# Bounds from the two-particle reduced Hamiltonian: 8 electrons in 6 orbitals of CF⁻ at 2.70 Å

CF⁻, with its nuclei 2.70 Å apart along z. We keep 8 electrons in 6 localized ROHF/cc-pVDZ orbitals of the triplet, and freeze the other 8. Filled in the mean field: 1 = pz(F), 2 = s(C), 3 = px(F). Half filled: 4 = px(C), 5 = py(C). Empty: 6 = pz(C).

H = Σ h_pq E_pq + ½ Σ (pq|rs) (E_pq E_rs − δ_qr E_ps), where E_pq = a†_p↑ a_q↑ + a†_p↓ a_q↓. It is defined by these rounded integrals, in units of 10 millihartree, with h_pq = h_qp and (pq|rs) = (qp|rs) = (rs|pq). Any others are zero.
h11 = −319, h22 = −284, h33 = −321, h44 = −248, h55 = −248, h66 = −262, h12 = 2, h16 = −14, h26 = −13, h34 = 3
(11|11) = 79, (11|22) = 21, (11|33) = 74, (11|44) = 21, (11|55) = 21, (11|66) = 26, (22|22) = 57, (22|33) = 19, (22|44) = 55, (22|55) = 55, (22|66) = 56, (33|33) = 86, (33|44) = 19, (33|55) = 19, (33|66) = 23, (44|44) = 57, (44|55) = 51, (44|66) = 52, (55|55) = 57, (55|66) = 52, (66|66) = 59
(13|13) = 4, (16|16) = 4, (24|24) = 11, (25|25) = 11, (26|26) = 11, (45|45) = 3, (46|46) = 3, (56|56) = 3
(11|16) = 12, (11|26) = 4, (11|34) = −2, (22|16) = −6, (22|26) = −1, (22|34) = 1, (33|16) = 11, (33|26) = 3, (33|34) = −2, (44|16) = −5, (44|34) = 1, (55|16) = −5, (55|34) = 1, (66|16) = −6, (66|26) = 2, (66|34) = 1
(12|26) = −2, (13|36) = 1, (16|34) = −1, (24|46) = 1, (25|56) = 1

Proved bounds are rounded outwards, and the gaps between them come from the printed numbers. Means, estimates and other approximate numbers below are rounded one at a time, so a list of them can miss its exact total in the last digit, and one that shows as zero may just be small. The bounds and gains that are used to compare choices come from unrounded coefficients, so a proof with rounded ones can differ from them. Choices that are combined are tuned again together, so their gains do not simply add.

The aim is to bound the lowest energy E of 8 electrons from below, with a proof that diagonalizes only a two-particle matrix.

## A trial state

H is small enough to diagonalize numerically, so we use the ground state and its energy to choose a short trial state, allowing up to nine configurations and 36 determinants in all. For an upper bound, mix these configurations, where |222↑↑0⟩ means a†_1↑ a†_1↓ a†_2↑ a†_2↓ a†_3↑ a†_3↓ a†_4↑ a†_5↑ acting on the vacuum, and so on:
φ1 = |222↑↑0⟩
φ2 = |202↑↑2⟩
φ3 = |2↑2↑↓↑⟩ + |2↑2↓↑↑⟩ − 2|2↓2↑↑↑⟩
The determinant |222↑↑0⟩ has the energy −2·319 − 2·284 − 2·321 − 248 − 248 + 79 + 57 + 86 + 4·21 + 4·74 + 2·21 + 2·21 + 4·19 + 2·55 + 2·55 + 2·19 + 2·19 + 51 − 2·4 − 11 − 11 − 3 = −1268. By the Slater–Condon rules, the lower triangle of ⟨φi|H + 1268|φj⟩ is
φ1: 0
φ2: 11, 78
φ3: −6, 8, 320
Take ψ = 50 φ1 − 7 φ2 + φ3. Then ⟨ψ|H + 1268|ψ⟩ = −4270 and ⟨ψ|ψ⟩ = 2555, so E ≤ −1268 − 4270/2555 ≤ −1269.67.

## Putting every pair in the lowest pair state

Each of N particles belongs to N − 1 pairs, so H is the sum over all pairs of M/(N − 1), where M = h(1) + h(2) + (N − 1) v(1, 2) is Coleman's reduced Hamiltonian for two particles, and v is the repulsion. If M's lowest eigenvalue is m, then M − m is a sum of projectors on pair states, each of which contributes the square of an operator that removes a pair. There are N(N − 1)/2 pairs, so E ≥ N m/2.

Write s12 for the singlet pair state of orbitals 1 and 2, t12 for their triplets, and so on. The diagonal of M is 2 h_pp + (N − 1)(pp|pp) for s_pp, and h_pp + h_qq + (N − 1)((pp|qq) ± (pq|pq)) for s_pq and t_pq. All eigenvalues below include the off-diagonal elements too, and were bounded in exact arithmetic.

With N = 8 electrons, the diagonal is
s11 −85, s12 −456, s13 −94, s14 −420, s15 −420, s16 −371, s22 −169, s23 −472, s24 −70, s25 −70, s26 −77, s33 −40, s34 −436, s35 −436, s36 −422, s44 −97, s45 −118, s46 −125, s55 −97, s56 −125, s66 −111
t12 −456, t13 −150, t14 −420, t15 −420, t16 −427, t23 −472, t24 −224, t25 −224, t26 −231, t34 −436, t35 −436, t36 −422, t45 −160, t46 −167, t56 −167
Its lowest singlet and triplet eigenvalues are at least −473.78 and −473.82, so E ≥ −4·473.82 = −1895.28.

The same can be done with the 4 holes. The completely filled state has the energy −813. Holes repel each other as electrons do, and their one-particle matrix is minus the Fock matrix of that state, h′_pq = −h_pq − Σ_r (2 (pq|rr) − (pr|rq)):
h′11 = −78, h′22 = −152, h′33 = −69, h′44 = −188, h′55 = −188, h′66 = −194, h′12 = −2, h′16 = 17, h′34 = −4

With N = 4 holes, the diagonal is
s11 81, s12 −167, s13 87, s14 −203, s15 −203, s16 −182, s22 −133, s23 −164, s24 −142, s25 −142, s26 −145, s33 120, s34 −200, s35 −200, s36 −194, s44 −205, s45 −214, s46 −217, s55 −205, s56 −217, s66 −211
t12 −167, t13 63, t14 −203, t15 −203, t16 −206, t23 −164, t24 −208, t25 −208, t26 −211, t34 −200, t35 −200, t36 −194, t45 −232, t46 −235, t56 −235
Its lowest singlet and triplet eigenvalues are at least −227.32 and −235.46, so E ≥ −813 − 2·235.46 = −1283.92.

Holes do better, so go on with holes. The bound is still about 14.3 below the upper bound.

## Limits on how the pairs can be distributed

From now on let s12 and t12 also stand for the mean numbers of hole pairs in those states, and n1 for the mean number of holes in orbital 1. Counting pairs gives 3 n1 = 2 s11 + Σ_q (s1q + t1q), over q ≠ 1. The bound lets all 6 pairs sit in one state, which fermions can't do. None of these quantities can be negative:
- 3 − Σ s, summed over all singlet states, which is half the excess of the total spin squared over its least value.
- 1 − n_p + s_pp, 2 − n_p − n_q + 2 s_pq and 6 − 3 n_p − 3 n_q + 2 t_pq, from squaring the operators that add a pair of holes (the D condition).
- n_p − 2 s_pp, n_p + s_pq − t_pq and 3 n_p − 3 s_pq − t_pq, from squaring the operators that flip a spin in p, or move a particle from p to q without or with a spin matrix (the G condition).
Subtracting any positive multiples of them from H only lowers it, and changes only the diagonal of M and a constant. Subtracting x s_pq or x t_pq lowers that element by 3x, and subtracting x n_p lowers each element by x for each of its particles in p.

Optimizing all 103 quantities together shows that they could raise the bound to about −1272.81 (computed, not proved), and we look for a short proof that comes close to that. We add a few quantities at a time, and stop when the rest would close little of the gap to the upper bound.

## Round 1

The bound so far would be reached by about these numbers of pairs, after sharing out any under 0.1 among the rest:
t46 = 6
They imply n ≈ (0.00, 0.00, 0.00, 2.00, 0.00, 2.00), against (0.00, 0.04, 0.00, 1.00, 1.00, 1.96) in ψ. By itself a quantity can help only if it is negative for these numbers, and it can be used most heavily if it is nearly zero in ψ. Each table has a selection of the quantities not yet subtracted. Of those that are clearly negative, it has up to seven that are most negative compared with their effect on M, and any with Σ s. Of those that are clearly positive, it has the one that is smallest in ψ. The last column is what each quantity would add alone, with the best multiples (computed, not proved).

| quantity | for these numbers | in ψ | gain |
| --- | --- | --- | --- |
| 1 − n4 + s44 | −1.00 | 0.00 | 0.0 |
| 1 − n5 + s55 | 1.00 | 0.00 | 0.0 |
| 1 − n6 + s66 | −1.00 | 0.02 | 3.4 |
| 2 − n4 − n6 + 2 s46 | −2.00 | 0.02 | 0.1 |
| n4 + s46 − t46 | −4.00 | 0.02 | 0.1 |
| n6 + s46 − t46 | −4.00 | 0.98 | 0.0 |

Optimizing these together, and leaving out those that add little, leads us to subtract
3(1 − n5 + s55) + 3.5(1 − n6 + s66) + 3(2 − n4 − n6 + 2 s46)

This leaves the constant 12.5 to pay, and the diagonal of M becomes
s11 81, s12 −167, s13 87, s14 −200, s15 −200, s16 −175.5, s22 −133, s23 −164, s24 −139, s25 −139, s26 −138.5, s33 120, s34 −197, s35 −197, s36 −187.5, s44 −199, s45 −208, s46 −225.5, s55 −208, s56 −207.5, s66 −208.5
t12 −167, t13 63, t14 −200, t15 −200, t16 −199.5, t23 −164, t24 −205, t25 −205, t26 −204.5, t34 −197, t35 −197, t36 −187.5, t45 −226, t46 −225.5, t56 −225.5
Its lowest singlet and triplet eigenvalues are at least −226.05 and −226.07, so E ≥ −813 − 2·226.07 − 12.5 = −1277.64.

## Round 2

The bound so far would be reached by about these numbers of pairs, after sharing out any under 0.1 among the rest:
s22 = 0.56, s44 = 0.15, s55 = 0.6, s66 = 0.83, t46 = 0.28, t56 = 3.58
They imply n ≈ (0.00, 0.37, 0.00, 0.19, 1.59, 1.84).

| quantity | for these numbers | in ψ | gain |
| --- | --- | --- | --- |
| n2 − 2 s22 | −0.75 | 0.00 | 0.0 |
| 1 − n4 + s44 | 0.96 | 0.00 | 0.0 |
| n4 − 2 s44 | −0.11 | 1.00 | 0.0 |
| 2 − n2 − n6 + 2 s26 | −0.21 | 0.00 | 0.0 |
| 6 − 3 n2 − 3 n6 + 2 t26 | −0.64 | 0.00 | 0.0 |
| 2 − n5 − n6 + 2 s56 | −1.43 | 0.02 | 0.0 |
| n5 + s56 − t56 | −1.99 | 0.02 | 0.0 |
| n6 + s56 − t56 | −1.74 | 0.98 | 0.0 |

Optimizing these together with the ones subtracted earlier, and leaving out those that add little, leads us to subtract, in all,
9(n2 − 2 s22) + 4.8(1 − n4 + s44) + 4.8(1 − n5 + s55) + 6(1 − n6 + s66) + 3.1(2 − n4 − n6 + 2 s46) + 3.1(2 − n5 − n6 + 2 s56)

This leaves the constant 28 to pay, and the diagonal of M becomes
s11 81, s12 −176, s13 87, s14 −195.1, s15 −195.1, s16 −169.8, s22 −97, s23 −173, s24 −143.1, s25 −143.1, s26 −141.8, s33 120, s34 −192.1, s35 −192.1, s36 −181.8, s44 −203.6, s45 −198.2, s46 −215.5, s55 −203.6, s56 −215.5, s66 −204.6
t12 −176, t13 63, t14 −195.1, t15 −195.1, t16 −193.8, t23 −173, t24 −209.1, t25 −209.1, t26 −207.8, t34 −192.1, t35 −192.1, t36 −181.8, t45 −216.2, t46 −214.9, t56 −214.9
Its lowest singlet and triplet eigenvalues are at least −216.25 and −216.26, so E ≥ −813 − 2·216.26 − 28 = −1273.52.

## Round 3

The bound so far would be reached by about these numbers of pairs, after sharing out any under 0.1 among the rest:
s22 = 0.14, s46 = 0.34, s56 = 0.34, s66 = 0.6, t24 = 0.26, t25 = 0.26, t45 = 1.06, t46 = 1.5, t56 = 1.5
They imply n ≈ (0.00, 0.27, 0.00, 1.05, 1.05, 1.63).

| quantity | for these numbers | in ψ | gain |
| --- | --- | --- | --- |
| 2 − n2 − n6 + 2 s26 | 0.11 | 0.00 | 0.0 |
| 2 − n4 − n5 + 2 s45 | −0.11 | 0.00 | 0.2 |
| n4 + s46 − t46 | −0.11 | 0.02 | 0.0 |
| n5 + s56 − t56 | −0.11 | 0.02 | 0.0 |

Optimizing these together with the ones subtracted earlier, and leaving out those that add little, leads us to subtract, in all,
9.2(n2 − 2 s22) + 5.2(1 − n4 + s44) + 5.3(1 − n5 + s55) + 2.9(2 − n4 − n5 + 2 s45) + 3.1(n4 + s46 − t46) + 0.2(2 − n5 − n6 + 2 s56) + 2.9(n5 + s56 − t56)

This leaves the constant 16.7 to pay, and the diagonal of M becomes
s11 81, s12 −176.2, s13 87, s14 −198, s15 −197.5, s16 −181.8, s22 −96.2, s23 −173.2, s24 −146.2, s25 −145.7, s26 −154, s33 120, s34 −195, s35 −194.5, s36 −193.8, s44 −210.6, s45 −220.9, s46 −221.1, s55 −209.9, s56 −221.2, s66 −210.6
t12 −176.2, t13 63, t14 −198, t15 −197.5, t16 −205.8, t23 −173.2, t24 −212.2, t25 −211.7, t26 −220, t34 −195, t35 −194.5, t36 −193.8, t45 −221.5, t46 −220.5, t56 −220.6
Its lowest singlet and triplet eigenvalues are at least −221.6 and −221.6, so E ≥ −813 − 2·221.6 − 16.7 = −1272.9.

## Where the slack is

As we saw, all the quantities together give about −1272.81. They only change the diagonal of M. The full D, Q and G conditions, whose squares also mix different orbitals, would give about −1270.66 with the same limit on the spin (both computed, not proved).

The lower bound is at most 3.23 below the upper bound. Evaluating each nonnegative part in ψ shows where that slack lies.

| part | slack |
| --- | --- |
| 9.2(n2 − 2 s22) | 0.02 |
| 5.2(1 − n4 + s44) | 0.00 |
| 5.3(1 − n5 + s55) | 0.00 |
| 2.9(2 − n4 − n5 + 2 s45) | 0.00 |
| 3.1(n4 + s46 − t46) | 0.06 |
| 0.2(2 − n5 − n6 + 2 s56) | 0.00 |
| 2.9(n5 + s56 − t56) | 0.06 |
| the pairs above the lowest eigenvalue of M | 3.09 |

## Result

So −1272.90 ≤ E ≤ −1269.67 is proved for this Hamiltonian. The window is 3.23 wide (about 32 millihartree). Diagonalizing in floating point gives E ≈ −1269.87, which isn't part of the proof.

# The same method for 8 electrons in 6 orbitals of CF⁻ at 1.42 Å

CF⁻, with its nuclei 1.42 Å apart along z. We keep 8 electrons in 6 localized ROHF/cc-pVDZ orbitals of the triplet, and freeze the other 8. Filled in the mean field: 1 = σ(C–F), 2 = s(C), 3 = px(F). Half filled: 4 = px(C), 5 = py(C). Empty: 6 = σ*(C–F).

H = Σ h_pq E_pq + ½ Σ (pq|rs) (E_pq E_rs − δ_qr E_ps), where E_pq = a†_p↑ a_q↑ + a†_p↓ a_q↓. It is defined by these rounded integrals, in units of 10 millihartree, with h_pq = h_qp and (pq|rs) = (qp|rs) = (rs|pq). Any others are zero.
h11 = −473, h22 = −313, h33 = −389, h44 = −292, h55 = −293, h66 = −330, h12 = −21, h16 = 26, h26 = −25, h34 = 11
(11|11) = 94, (11|22) = 38, (11|33) = 75, (11|44) = 43, (11|55) = 43, (11|66) = 66, (22|22) = 58, (22|33) = 30, (22|44) = 51, (22|55) = 51, (22|66) = 49, (33|33) = 85, (33|44) = 35, (33|55) = 34, (33|66) = 52, (44|44) = 52, (44|55) = 47, (44|66) = 49, (55|55) = 52, (55|66) = 49, (66|66) = 63
(12|12) = 1, (13|13) = 7, (14|14) = 1, (15|15) = 1, (16|16) = 16, (24|24) = 10, (25|25) = 10, (26|26) = 7, (34|34) = 3, (36|36) = 2, (45|45) = 3, (46|46) = 3, (56|56) = 3
(11|12) = 2, (11|16) = −17, (11|26) = 9, (11|34) = −6, (22|16) = 8, (22|26) = −4, (22|34) = 4, (33|16) = −19, (33|26) = 7, (33|34) = −11, (44|12) = 1, (44|16) = 6, (44|26) = 1, (44|34) = 3, (55|12) = 1, (55|16) = 6, (55|26) = 1, (55|34) = 3, (66|12) = 2, (66|16) = −1, (66|26) = 4
(12|16) = 2, (12|26) = 2, (12|34) = 1, (13|24) = 2, (13|36) = −3, (13|46) = 2, (14|24) = 1, (14|36) = 1, (14|46) = 1, (15|25) = 1, (15|56) = 1, (16|26) = −1, (16|34) = 6, (23|24) = 2, (23|46) = 1, (24|36) = 1, (24|46) = 2, (25|56) = 2, (26|34) = −1

The aim is to bound the lowest energy E of 8 electrons from below, with a proof that diagonalizes only a two-particle matrix.

## A trial state

H is small enough to diagonalize numerically, so we use the ground state and its energy to choose a short trial state, allowing up to nine configurations and 36 determinants in all. For an upper bound, mix these configurations, where |222↑↑0⟩ means a†_1↑ a†_1↓ a†_2↑ a†_2↓ a†_3↑ a†_3↓ a†_4↑ a†_5↑ acting on the vacuum, and so on:
φ1 = |222↑↑0⟩
φ2 = |022↑↑2⟩
φ3 = |202↑↑2⟩
φ4 = 2|2↑2↑↑↓⟩ − |2↑2↑↓↑⟩ − |2↑2↓↑↑⟩
φ5 = |↑2↑2↑↓⟩ − |↓2↑2↑↑⟩
φ6 = |↑22↑↑↓⟩ + |↑22↓↑↑⟩ − 2|↓22↑↑↑⟩
φ7 = 2|2↑↑2↑↓⟩ − |2↑↓2↑↑⟩ − |2↓↑2↑↑⟩
The determinant |222↑↑0⟩ has the energy −2·473 − 2·313 − 2·389 − 292 − 293 + 94 + 58 + 85 + 4·38 + 4·75 + 2·43 + 2·43 + 4·30 + 2·51 + 2·51 + 2·35 + 2·34 + 47 − 2·1 − 2·7 − 1 − 1 − 10 − 10 − 3 − 3 = −1609. By the Slater–Condon rules, the lower triangle of ⟨φi|H + 1609|φj⟩ is
φ1: 0
φ2: 16, 225
φ3: 7, 1, 143
φ4: 10, −4, 10, 342
φ5: −11, −10, 0, 2, 385
φ6: −5, 47, −6, 4, −18, 643
φ7: 6, 0, 3, 10, 40, −3, 565
Take ψ = 100 φ1 − 7 φ2 − 5 φ3 − 3 φ4 + 3 φ5 + φ6 − φ7. Then ⟨ψ|H + 1609|ψ⟩ = −22137 and ⟨ψ|ψ⟩ = 10158, so E ≤ −1609 − 22137/10158 ≤ −1611.17.

## Putting every pair in the lowest pair state

All eigenvalues below include the off-diagonal elements too, and were bounded in exact arithmetic.

With N = 8 electrons, the diagonal is
s11 −288, s12 −513, s13 −288, s14 −457, s15 −458, s16 −229, s22 −220, s23 −492, s24 −178, s25 −179, s26 −251, s33 −183, s34 −415, s35 −444, s36 −341, s44 −220, s45 −235, s46 −258, s55 −222, s56 −259, s66 −219
t12 −527, t13 −386, t14 −471, t15 −472, t16 −453, t23 −492, t24 −318, t25 −319, t26 −349, t34 −457, t35 −444, t36 −369, t45 −277, t46 −300, t56 −301
Its lowest singlet and triplet eigenvalues are at least −555.34 and −556.42, so E ≥ −4·556.42 = −2225.68.

The same can be done with the 4 holes. The completely filled state has the energy −1062. Holes repel each other as electrons do, and their one-particle matrix is minus the Fock matrix of that state, h′_pq = −h_pq − Σ_r (2 (pq|rr) − (pr|rq)):
h′11 = −125, h′22 = −155, h′33 = −136, h′44 = −190, h′55 = −190, h′66 = −232, h′12 = 12, h′16 = −9, h′26 = −5, h′34 = −3

With N = 4 holes, the diagonal is
s11 32, s12 −163, s13 −15, s14 −183, s15 −183, s16 −111, s22 −136, s23 −201, s24 −162, s25 −162, s26 −219, s33 −17, s34 −212, s35 −224, s36 −206, s44 −224, s45 −230, s46 −266, s55 −224, s56 −266, s66 −275
t12 −169, t13 −57, t14 −189, t15 −189, t16 −207, t23 −201, t24 −222, t25 −222, t26 −261, t34 −230, t35 −224, t36 −218, t45 −248, t46 −284, t56 −284
Its lowest singlet and triplet eigenvalues are at least −289.24 and −287.31, so E ≥ −1062 − 2·289.24 = −1640.48.

Holes do better, so go on with holes. The bound is still about 29.3 below the upper bound.

## Limits on how the pairs can be distributed

From now on let s12 and t12 also stand for the mean numbers of hole pairs in those states, and n1 for the mean number of holes in orbital 1. Counting pairs gives 3 n1 = 2 s11 + Σ_q (s1q + t1q), over q ≠ 1. None of these quantities can be negative:
- 3 − Σ s, summed over all singlet states, which is half the excess of the total spin squared over its least value.
- 1 − n_p + s_pp, 2 − n_p − n_q + 2 s_pq and 6 − 3 n_p − 3 n_q + 2 t_pq, from squaring the operators that add a pair of holes (the D condition).
- n_p − 2 s_pp, n_p + s_pq − t_pq and 3 n_p − 3 s_pq − t_pq, from squaring the operators that flip a spin in p, or move a particle from p to q without or with a spin matrix (the G condition).
Subtracting x s_pq or x t_pq lowers that element by 3x, and subtracting x n_p lowers each element by x for each of its particles in p.

Optimizing all 103 quantities together shows that they could raise the bound to about −1618.91 (computed, not proved), and we look for a short proof that comes close to that.

## Round 1

The bound so far would be reached by about these numbers of pairs, after sharing out any under 0.1 among the rest:
s11 = 0.11, s22 = 0.16, s26 = 0.27, s66 = 5.46
They imply n ≈ (0.07, 0.20, 0.00, 0.00, 0.00, 3.73), against (0.01, 0.01, 0.00, 1.00, 1.00, 1.98) in ψ. That puts more than two holes in orbital 6. The last column is what each quantity would add alone, with the best multiples (computed, not proved).

| quantity | for these numbers | in ψ | gain |
| --- | --- | --- | --- |
| 3 − Σ s | −3.00 | 1.00 | 1.9 |
| 1 − n5 + s55 | 1.00 | 0.00 | 0.0 |
| n6 − 2 s66 | −7.19 | 0.01 | 3.0 |
| 6 − 3 n1 − 3 n6 + 2 t16 | −5.41 | 0.03 | 3.8 |
| 6 − 3 n2 − 3 n6 + 2 t26 | −5.78 | 0.04 | 3.8 |
| 6 − 3 n3 − 3 n6 + 2 t36 | −5.19 | 0.06 | 3.7 |
| 6 − 3 n4 − 3 n6 + 2 t46 | −5.19 | 0.03 | 1.8 |
| 6 − 3 n5 − 3 n6 + 2 t56 | −5.19 | 0.03 | 3.3 |

Optimizing these together, and leaving out those that add little, leads us to subtract
0.7(6 − 3 n2 − 3 n6 + 2 t26)

This leaves the constant 4.2 to pay, and the diagonal of M becomes
s11 32, s12 −160.9, s13 −15, s14 −183, s15 −183, s16 −108.9, s22 −131.8, s23 −198.9, s24 −159.9, s25 −159.9, s26 −214.8, s33 −17, s34 −212, s35 −224, s36 −203.9, s44 −224, s45 −230, s46 −263.9, s55 −224, s56 −263.9, s66 −270.8
t12 −166.9, t13 −57, t14 −189, t15 −189, t16 −204.9, t23 −198.9, t24 −219.9, t25 −219.9, t26 −261, t34 −230, t35 −224, t36 −215.9, t45 −248, t46 −281.9, t56 −281.9
Its lowest singlet and triplet eigenvalues are at least −285.15 and −285.24, so E ≥ −1062 − 2·285.24 − 4.2 = −1636.68.

## Round 2

The bound so far would be reached by about these numbers of pairs, after sharing out any under 0.1 among the rest:
t24 = 0.11, t46 = 5.89
They imply n ≈ (0.00, 0.04, 0.00, 2.00, 0.00, 1.96).

| quantity | for these numbers | in ψ | gain |
| --- | --- | --- | --- |
| 1 − n4 + s44 | −1.00 | 0.00 | 1.7 |
| 1 − n5 + s55 | 1.00 | 0.00 | 0.0 |
| 1 − n6 + s66 | −0.96 | 0.01 | 7.7 |
| n2 + s24 − t24 | −0.07 | 0.00 | 0.4 |
| 2 − n4 − n6 + 2 s46 | −1.96 | 0.02 | 3.3 |
| n4 + s46 − t46 | −3.89 | 0.02 | 3.4 |
| n6 + s46 − t46 | −3.93 | 0.99 | 2.2 |

Optimizing these together with the ones subtracted earlier, and leaving out those that add little, leads us to subtract, in all,
8.8(1 − n6 + s66) + 6(6 − 3 n2 − 3 n6 + 2 t26) + 3.1(2 − n4 − n6 + 2 s46)

This leaves the constant 51 to pay, and the diagonal of M becomes
s11 32, s12 −145, s13 −15, s14 −179.9, s15 −183, s16 −81.1, s22 −100, s23 −183, s24 −140.9, s25 −144, s26 −171.1, s33 −17, s34 −208.9, s35 −224, s36 −176.1, s44 −217.8, s45 −226.9, s46 −251.6, s55 −224, s56 −236.1, s66 −241.6
t12 −151, t13 −57, t14 −185.9, t15 −189, t16 −177.1, t23 −183, t24 −200.9, t25 −204, t26 −249.1, t34 −226.9, t35 −224, t36 −188.1, t45 −244.9, t46 −251, t56 −254.1
Its lowest singlet and triplet eigenvalues are at least −256.39 and −256.38, so E ≥ −1062 − 2·256.39 − 51 = −1625.78.

## Round 3

The bound so far would be reached by about these numbers of pairs, after sharing out any under 0.1 among the rest:
s46 = 0.24, s66 = 1.44, t16 = 0.12, t26 = 1.39, t56 = 2.81
They imply n ≈ (0.04, 0.46, 0.00, 0.08, 0.94, 2.48).

| quantity | for these numbers | in ψ | gain |
| --- | --- | --- | --- |
| 1 − n5 + s55 | 0.06 | 0.00 | 0.0 |
| 6 − 3 n1 − 3 n6 + 2 t16 | −1.32 | 0.03 | 2.6 |
| 2 − n2 − n6 + 2 s26 | −0.94 | 0.02 | 2.7 |
| n2 + s26 − t26 | −0.93 | 0.01 | 2.5 |
| 6 − 3 n3 − 3 n6 + 2 t36 | −1.44 | 0.06 | 2.4 |
| 6 − 3 n4 − 3 n6 + 2 t46 | −1.68 | 0.03 | 0.6 |
| 2 − n5 − n6 + 2 s56 | −1.42 | 0.02 | 2.0 |
| n5 + s56 − t56 | −1.87 | 0.02 | 0.8 |

Optimizing these together with the ones subtracted earlier, and leaving out those that add little, leads us to subtract, in all,
12.9(1 − n6 + s66) + 2.2(6 − 3 n1 − 3 n6 + 2 t16) + 5.7(6 − 3 n2 − 3 n6 + 2 t26) + 3(2 − n4 − n6 + 2 s46) + 3.4(2 − n5 − n6 + 2 s56)

This leaves the constant 73.1 to pay, and the diagonal of M becomes
s11 45.2, s12 −139.3, s13 −8.4, s14 −173.4, s15 −173, s16 −61.4, s22 −101.8, s23 −183.9, s24 −141.9, s25 −141.5, s26 −158.9, s33 −17, s34 −209, s35 −220.6, s36 −163, s44 −218, s45 −223.6, s46 −238, s55 −217.2, s56 −240, s66 −227.7
t12 −145.3, t13 −50.4, t14 −179.4, t15 −179, t16 −170.6, t23 −183.9, t24 −201.9, t25 −201.5, t26 −235.1, t34 −227, t35 −220.6, t36 −175, t45 −241.6, t46 −238, t56 −237.6
Its lowest singlet and triplet eigenvalues are at least −243.22 and −243.21, so E ≥ −1062 − 2·243.22 − 73.1 = −1621.54.

## Round 4

The bound so far would be reached by about these numbers of pairs, after sharing out any under 0.1 among the rest:
s46 = 0.82, s66 = 1.02, t24 = 0.19, t45 = 0.69, t46 = 3.28
They imply n ≈ (0.00, 0.06, 0.00, 1.66, 0.23, 2.05).

| quantity | for these numbers | in ψ | gain |
| --- | --- | --- | --- |
| 1 − n4 + s44 | −0.66 | 0.00 | 1.3 |
| 1 − n5 + s55 | 0.77 | 0.00 | 0.0 |
| n2 + s24 − t24 | −0.13 | 0.00 | 0.1 |
| n5 + s45 − t45 | −0.46 | 0.00 | 0.8 |
| n4 + s46 − t46 | −0.80 | 0.02 | 1.8 |
| 3 n4 − 3 s46 − t46 | −0.76 | 0.03 | 1.5 |
| n6 + s46 − t46 | −0.41 | 0.99 | 0.4 |
| 6 − 3 n5 − 3 n6 + 2 t56 | −0.83 | 0.03 | 0.7 |

Optimizing these together with the ones subtracted earlier, and leaving out those that add little, leads us to subtract, in all,
9.1(1 − n6 + s66) + 2.7(6 − 3 n1 − 3 n6 + 2 t16) + 4.6(6 − 3 n2 − 3 n6 + 2 t26) + 0.3(2 − n4 − n6 + 2 s46) + 2.8(n4 + s46 − t46) + 3.1(2 − n5 − n6 + 2 s56)

This leaves the constant 59.7 to pay, and the diagonal of M becomes
s11 48.2, s12 −141.1, s13 −6.9, s14 −177.4, s15 −171.8, s16 −68.5, s22 −108.4, s23 −187.2, s24 −150.7, s25 −145.1, s26 −170.8, s33 −17, s34 −214.5, s35 −220.9, s36 −171.6, s44 −229, s45 −229.4, s46 −244.3, s55 −217.8, s56 −247.1, s66 −233.5
t12 −147.1, t13 −48.9, t14 −183.4, t15 −177.8, t16 −180.7, t23 −187.2, t24 −210.7, t25 −205.1, t26 −240.4, t34 −232.5, t35 −220.9, t36 −183.6, t45 −247.4, t46 −243.7, t56 −246.5
Its lowest singlet and triplet eigenvalues are at least −249.04 and −248.95, so E ≥ −1062 − 2·249.04 − 59.7 = −1619.78.

## Where the slack is

As we saw, all the quantities together give about −1618.91. They only change the diagonal of M. The full D, Q and G conditions, whose squares also mix different orbitals, would give about −1611.69 with the same limit on the spin (both computed, not proved).

The lower bound is at most 8.61 below the upper bound.

| part | slack |
| --- | --- |
| 9.1(1 − n6 + s66) | 0.07 |
| 2.7(6 − 3 n1 − 3 n6 + 2 t16) | 0.09 |
| 4.6(6 − 3 n2 − 3 n6 + 2 t26) | 0.20 |
| 0.3(2 − n4 − n6 + 2 s46) | 0.01 |
| 2.8(n4 + s46 − t46) | 0.04 |
| 3.1(2 − n5 − n6 + 2 s56) | 0.05 |
| the pairs above the lowest eigenvalue of M | 8.15 |

## Result

So −1619.78 ≤ E ≤ −1611.17 is proved for this Hamiltonian. The window is 8.61 wide (about 86 millihartree). Diagonalizing in floating point gives E ≈ −1611.37, which isn't part of the proof.